Anticommutation bounds for the Γ model on a ring of 8

With Pauli matrices X, Y, Z on 8 sites, H is the sum of
YᵢZⱼ + ZᵢYⱼ on i–j = 2–3, 6–7
XᵢZⱼ + ZᵢXⱼ on i–j = 1–2, 4–5, 7–8
XᵢYⱼ + YᵢXⱼ on i–j = 1–8, 3–4, 5–6
Bound its lowest eigenvalue E₀.

Bounds, including those on the stars' eigenvalues, are rounded outwards (lower ones down, upper ones up). Percentages come from the printed bounds.

The 16 terms alone give E₀ ≥ −16×1 = −16. If strings P anticommute in pairs, (Σ cP)² = Σ c². Split H into such groups, and add up their minima:
  Y₂Z₃ + X₁Z₂ ≥ −√2
  Z₂Y₃ + X₃Y₄ ≥ −√2
  Y₆Z₇ + X₇Z₈ ≥ −√2
  Z₆Y₇ + Y₅X₆ ≥ −√2
  Z₁X₂ + Y₁X₈ ≥ −√2
  X₄Z₅ + X₅Y₆ ≥ −√2
  Z₄X₅ + Y₃X₄ ≥ −√2
  Z₇X₈ + X₁Y₈ ≥ −√2
So E₀ ≥ −8×√2 ≥ −11.314.

Or split H into stars, each with half of each of one site's bonds. Their lowest eigenvalues are at least −1.367 for {1…8}, so E₀ ≥ −10.936.

From above, take a stabilizer state with X₁Z₂ = Z₁X₂ = X₇Z₈ = Z₇X₈ = X₃Y₄ = Y₃X₄ = X₅Y₆ = Y₅X₆ = −1. The other 8 terms average 0, as each anticommutes with one of these (Y₂Z₃ with X₁Z₂, Z₂Y₃ with Z₁X₂, Y₆Z₇ with X₇Z₈, Z₆Y₇ with X₇Z₈, X₄Z₅ with X₃Y₄, Z₄X₅ with X₃Y₄, X₁Y₈ with Z₁X₂, Y₁X₈ with X₁Z₂). So E₀ ≤ −8×1 = −8.

Diagonalization certifies −9.94401 ≤ E₀ ≤ −9.94400. Relative to that upper bound, the groups are 14% off, the stars 10% and the stabilizer state 20%. A moment bound minimizes ⟨H⟩ requiring only ⟨O†O⟩ ≥ 0, for O in the span of 1 and:
  the 24 single Paulis (44 moments after symmetry): no gain over −16
  the 16 terms, knowing only which anticommute (Lovász): E₀ ≥ −11.314, 14% off
  the terms, with their true products (60 moments): E₀ ≥ −11.314, 14% off
  + all strings on a site or bond (264 moments, 0.1 s): E₀ ≥ −10.088, 1.4% off
  + products of touching terms (392 moments, 0.2 s): E₀ ≥ −9.992, 0.48% off
  + products of any two terms (818 moments, 1 s): E₀ ≥ −9.94401, <0.001% off

Uncertified means of each type of term:
term | Lovász | last relaxation | a ground state
YZ | −0.707 | −0.636 | −0.636
ZY | −0.707 | −0.636 | −0.636
XZ | −0.707 | −0.617 | −0.617
ZX | −0.707 | −0.617 | −0.617
XY | −0.707 | −0.617 | −0.617
YX | −0.707 | −0.617 | −0.617